LiH₃⁵⁺ as a triangle with a tail: a lower bound from the local energy, built term by term

An electron moves around these fixed nuclei, with positions (x, y, z) in bohr:
  1: charge 3 at (0.017, 0, 0)
  2: charge 1 at (−0.589, 0.35, 0)
  3: charge 1 at (−0.589, −0.35, 0)
  4: charge 1 at (0.733, 0, 0)
E is the ground-state energy. In atomic units, without the constant repulsion between the nuclei, H = −∇²/2 + V, where V is the sum over the nuclei of −(charge)/(distance from the nucleus). Write Δ for ∇².
A variational calculation with many Gaussians gives E ≈ −8.681 (computed). The task is to prove a lower bound without a basis set.

Terms that are alike share a coefficient, and are written as sums:
  Σ is over all the nuclei
  Σ_A is over nucleus 1
  Σ_B is over nuclei 2 and 3
  Σ_C is over nucleus 4
  Σ_K is over the pairs (1, 2) and (1, 3), 0.70 apart
  Σ_L is over the pair (1, 4), 0.72 apart
  Σ_M is over the pair (2, 3), 0.70 apart
Inside a sum, a is the electron's distance from the first nucleus and b from the second. So |∇a| = 1 and Δa = 2/a, and c = ∇a·∇b is the cosine of the angle between the directions to the two nuclei. Also r² = x² + y² + z².

The local energy of φ = exp(−S) is
  W = Hφ/φ = V + ΔS/2 − |∇S|²/2.
For any state ψ, integration by parts gives ⟨ψ|H − W|ψ⟩ = ∫|∇ψ − ψ∇φ/φ|²/2 ≥ 0, so E ≥ inf W (Barta's inequality). Here S must be finite inside the region. It may have cusps, but no kink across a surface, which would add a delta function to W. W is concave in the coefficients of S, so optimizing them is a convex problem with one constraint for each configuration, and only a few constraints are active. Adding a multiple of f to S changes W at the rate Δf/2 − ∇S·∇f. It can raise the best bound by at most its coefficient times the sum of these rates, weighted by the active constraints' Lagrange multipliers. Limits are for ε → 0⁺. Where W diverges, the constraint is that its leading coefficient is not negative, and the rates are those of that coefficient. The rates use the printed coefficients. Multipliers and optimized values are only computed. The multipliers add up to 1, apart from those where W diverges, and negligible ones are left out. “Proved” means that W ≥ the bound was verified for all configurations by interval arithmetic on boxes, with 1/r as a coordinate far away, and with each pole bounded through its coefficient. Proved bounds are rounded down, and the gaps and their percentages come from the bounds and E as printed.

Start with S = α Σ_A(a) + β Σ_B(a) + γ Σ_C(a), a product of orbitals on all the nuclei. W's poles at the nuclei must not be negative, so α ≥ 3, β ≥ 1 and γ ≥ 1. But far away all the ∇a are parallel, so |∇S|² tends to at least 36, and the best bound is only −18. S needs each cusp only near its own nucleus.

Each new term comes from a scan of simple ones, with additive constants sized from the variational calculation. Every candidate in turn is added, with all the coefficients roughly optimized, and one is picked by how close its bound comes to the computed E, with a penalty for a long formula. The other candidates shown are sampled afterwards, favouring those that gain, but leaving out any that beat it or nearly tie. Pairs of the candidates shown are tried too, though some may be skipped. A pair is kept only if it looks clearly better than those tried that include the term picked and have no tiny coefficient. The search also tries dropping a term that it added earlier. These tries are reported only when they are adopted.

Round 1. About 290 candidates are tried for a term δf, including these:
  f = ln(5 Σ_A(exp(−2.5a)) + Σ_B(exp(−2.5a)) + Σ_C(exp(−2.5a))).
  f = Σ_K(1/(0.5 + ab)), Δf = Σ_K(−2a/(b(0.5 + ab)²) − 2b/(a(0.5 + ab)²) − 2c/(0.5 + ab)² + 2a²/(0.5 + ab)³ + 2b²/(0.5 + ab)³ + 4abc/(0.5 + ab)³).
  f = Σ_L(b/(0.1 + a)), Δf = Σ_L(2/(b(0.1 + a)) − 2b/(a(0.1 + a)²) − 2c/(0.1 + a)² + 2b/(0.1 + a)³).
  f = Σ_K(1/(0.2 + ab)), Δf = Σ_K(−2a/(b(0.2 + ab)²) − 2b/(a(0.2 + ab)²) − 2c/(0.2 + ab)² + 2a²/(0.2 + ab)³ + 2b²/(0.2 + ab)³ + 4abc/(0.2 + ab)³).
  f = ln(2 Σ_A(exp(−4a)) + Σ_B(exp(−4a)) + Σ_C(exp(−4a))).
With all the coefficients optimized again:
  f | best δ | bound
  ln(5 Σ_A(exp(−2.5a)) + Σ_B(exp(−2.5a)) + Σ_C(exp(−2.5a))) | −0.77 | −8.85
  Σ_K(1/(0.5 + ab)) | −0.66 | −10.70
  Σ_L(b/(0.1 + a)) | −0.045 | −14.00
  Σ_K(1/(0.2 + ab)) | −0.088 | −11.28
  ln(2 Σ_A(exp(−4a)) + Σ_B(exp(−4a)) + Σ_C(exp(−4a))) | −0.34 | −9.10
Keep ln(5 Σ_A(exp(−2.5a)) + Σ_B(exp(−2.5a)) + Σ_C(exp(−2.5a))), so that S = α Σ_A(a) + β Σ_B(a) + γ Σ_C(a) + δ ln(5 Σ_A(exp(−2.5a)) + Σ_B(exp(−2.5a)) + Σ_C(exp(−2.5a))).
With δ = −0.78, γ = 0.19, β = 0.204 and α = 1.234, E ≥ −8.855 is proved, which leaves a gap of 0.17 to the computed E.
At the optimum, the active constraints are:
  (1) (0.15, 0, 0.26), 0.29 from nucleus 1: multiplier 0.43
  (2) (−0.44, 0, 0.36), 0.52 from nuclei 2 and 3: multiplier 0.39
  (3) (−0.78, 0, 0), 0.40 from nuclei 2 and 3: multiplier 0.13
  (4) (0.08, 0, 0), 0.063 from nucleus 1: multiplier 0.05

Round 2. About 270 candidates are tried for a term ηf, including these:
  f = x²/(0.5 + r²), Δf = 2/(0.5 + r²) − 14x²/(0.5 + r²)² + 8r²x²/(0.5 + r²)³.
  f = Σ_M(1/(a² + b²)), Δf = Σ_M(−12/(a² + b²)² + 8a²/(a² + b²)³ + 8b²/(a² + b²)³ + 16abc/(a² + b²)³).
  f = ln(Σ(1/(1 + a²))), for which, with m for the sum, ∇m = Σ((−2a/(1 + a²)²)∇a), Δm = Σ(8a²/(1 + a²)³ − 6/(1 + a²)²) and Δf = Δm/m − |∇m|²/m².
  f = ln(0.03 Σ_A(exp(−2.5a)) + Σ_B(exp(−2.5a)) + Σ_C(exp(−2.5a))).
  f = Σ_K(a/(1 + b)), Δf = Σ_K(2/(a(1 + b)) − 2a/(b(1 + b)²) − 2c/(1 + b)² + 2a/(1 + b)³).
With all the coefficients optimized again:
  f | rates at (1), (2), (3), (4) | weighted sum | best η | bound
  x²/(0.5 + r²) | 0.64, −1.4, −3.4, 0.81 | −0.67 | −0.012 | −8.844
  Σ_M(1/(a² + b²)) | 3.7, 2.1, −18, 6.8 | 0.41 | no gain (meaning under about 1% of what is left to gain)
  ln(Σ(1/(1 + a²))) | −0.14, 0.0070, −0.076, −1.1 | −0.12 | −0.23 | −8.827
  ln(0.03 Σ_A(exp(−2.5a)) + Σ_B(exp(−2.5a)) + Σ_C(exp(−2.5a))) | 2.0, 0.11, 0.028, −0.77 | 0.87 | 0.023 | −8.839
  Σ_K(a/(1 + b)) | 0.071, −1.9, −3.3, 14 | −0.44 | −0.25 | −8.773
Keep Σ_K(a/(1 + b)), so that S = α Σ_A(a) + β Σ_B(a) + γ Σ_C(a) + δ ln(5 Σ_A(exp(−2.5a)) + Σ_B(exp(−2.5a)) + Σ_C(exp(−2.5a))) + η Σ_K(a/(1 + b)).
With η = −0.25, δ = −0.68, γ = 0.155, β = 0.166 and α = 1.753, E ≥ −8.775 is proved, which leaves a gap of 0.094.
At the optimum, the active constraints are:
  (1) (0.32, 0.32, 0), 0.44 from nucleus 1: multiplier 0.47
  (2) (−0.34, 0, 0.21), 0.41 from nucleus 1: multiplier 0.38
  (3) (−1.04, 0, 0), 0.57 from nuclei 2 and 3: multiplier 0.15
  (4) (0.017 + ε, 0, 0), on nucleus 1: εW → α − 2.27δ + 1.18η − 3 (to three digits), multiplier 0.91

Round 3. About 260 candidates are tried for a term ζf, including these:
  f = x/(0.2 + r²)², Δf = 24r²x/(0.2 + r²)⁴ − 20x/(0.2 + r²)³.
  f = ln(Σ_A(exp(−6a)) + Σ_B(exp(−6a)) + 0.5 Σ_C(exp(−6a))).
  f = ln(Σ(1/(0.2 + a))), for which, with m for the sum, ∇m = Σ((−1/(0.2 + a)²)∇a), Δm = Σ(2/(0.2 + a)³ − 2/(a(0.2 + a)²)) and Δf = Δm/m − |∇m|²/m².
  f = Σ_K(ln(0.05 + ab)), Δf = Σ_K(2a/(b(0.05 + ab)) + 2b/(a(0.05 + ab)) + 2c/(0.05 + ab) − a²/(0.05 + ab)² − b²/(0.05 + ab)² − 2abc/(0.05 + ab)²).
  f = Σ_C(ln(0.5 + a²)), Δf = Σ_C(6/(0.5 + a²) − 4a²/(0.5 + a²)²).
With all the coefficients optimized again:
  f | rates at (1), (2), (3), (4) | weighted sum | best ζ | bound
  x/(0.2 + r²)² | −3.8, 19, −5.2, 0 | 4.7 | 0.00057 | −8.771
  ln(Σ_A(exp(−6a)) + Σ_B(exp(−6a)) + 0.5 Σ_C(exp(−6a))) | 9.3, 6.4, 13, −5.8 | 3.5 | 0.013 | −8.738
  ln(Σ(1/(0.2 + a))) | 1.4, 0.22, 2.4, −3.0 | −1.6 | −0.0093 | −8.762
  Σ_K(ln(0.05 + ab)) | −11, 0.19, −11, 28 | 19 | 0.0014 | −8.761
  Σ_C(ln(0.5 + a²)) | 3.24, −2.08, −3.08, 0 | 0.27 | 0.037 | −8.765
Keep ln(Σ_A(exp(−6a)) + Σ_B(exp(−6a)) + 0.5 Σ_C(exp(−6a))), so that S = α Σ_A(a) + β Σ_B(a) + γ Σ_C(a) + δ ln(5 Σ_A(exp(−2.5a)) + Σ_B(exp(−2.5a)) + Σ_C(exp(−2.5a))) + η Σ_K(a/(1 + b)) + ζ ln(Σ_A(exp(−6a)) + Σ_B(exp(−6a)) + 0.5 Σ_C(exp(−6a))).
With ζ = 0.013, η = −0.29, δ = −0.742, γ = 0.145, β = 0.154 and α = 1.735, E ≥ −8.74 is proved, which leaves a gap of 0.059.

So far, S = 1.735 Σ_A(a) + 0.154 Σ_B(a) + 0.145 Σ_C(a) − 0.742 ln(5 Σ_A(exp(−2.5a)) + Σ_B(exp(−2.5a)) + Σ_C(exp(−2.5a))) − 0.29 Σ_K(a/(1 + b)) + 0.013 ln(Σ_A(exp(−6a)) + Σ_B(exp(−6a)) + 0.5 Σ_C(exp(−6a)))
gives E ≥ −8.74. The gap is 0.68% of the binding energy, −E.

The search went further. Those steps are left out, as each gained little or was not proved, but they did lead to a better bound. The best one proved is E ≥ −8.729, which leaves a gap of 0.048, and comes from
  S = 1.7651 Σ_A(a) + 0.157 Σ_B(a) + 0.08 Σ_C(a) − 0.755 ln(5 Σ_A(exp(−2.5a)) + Σ_B(exp(−2.5a)) + Σ_C(exp(−2.5a))) − 0.53 Σ_K(a/(1 + b)) + 0.012 ln(Σ_A(exp(−6a)) + Σ_B(exp(−6a)) + 0.5 Σ_C(exp(−6a))) + 0.13 Σ_K(a/(0.5 + b)) + 0.08 Σ_C(√(0.2 + a²)).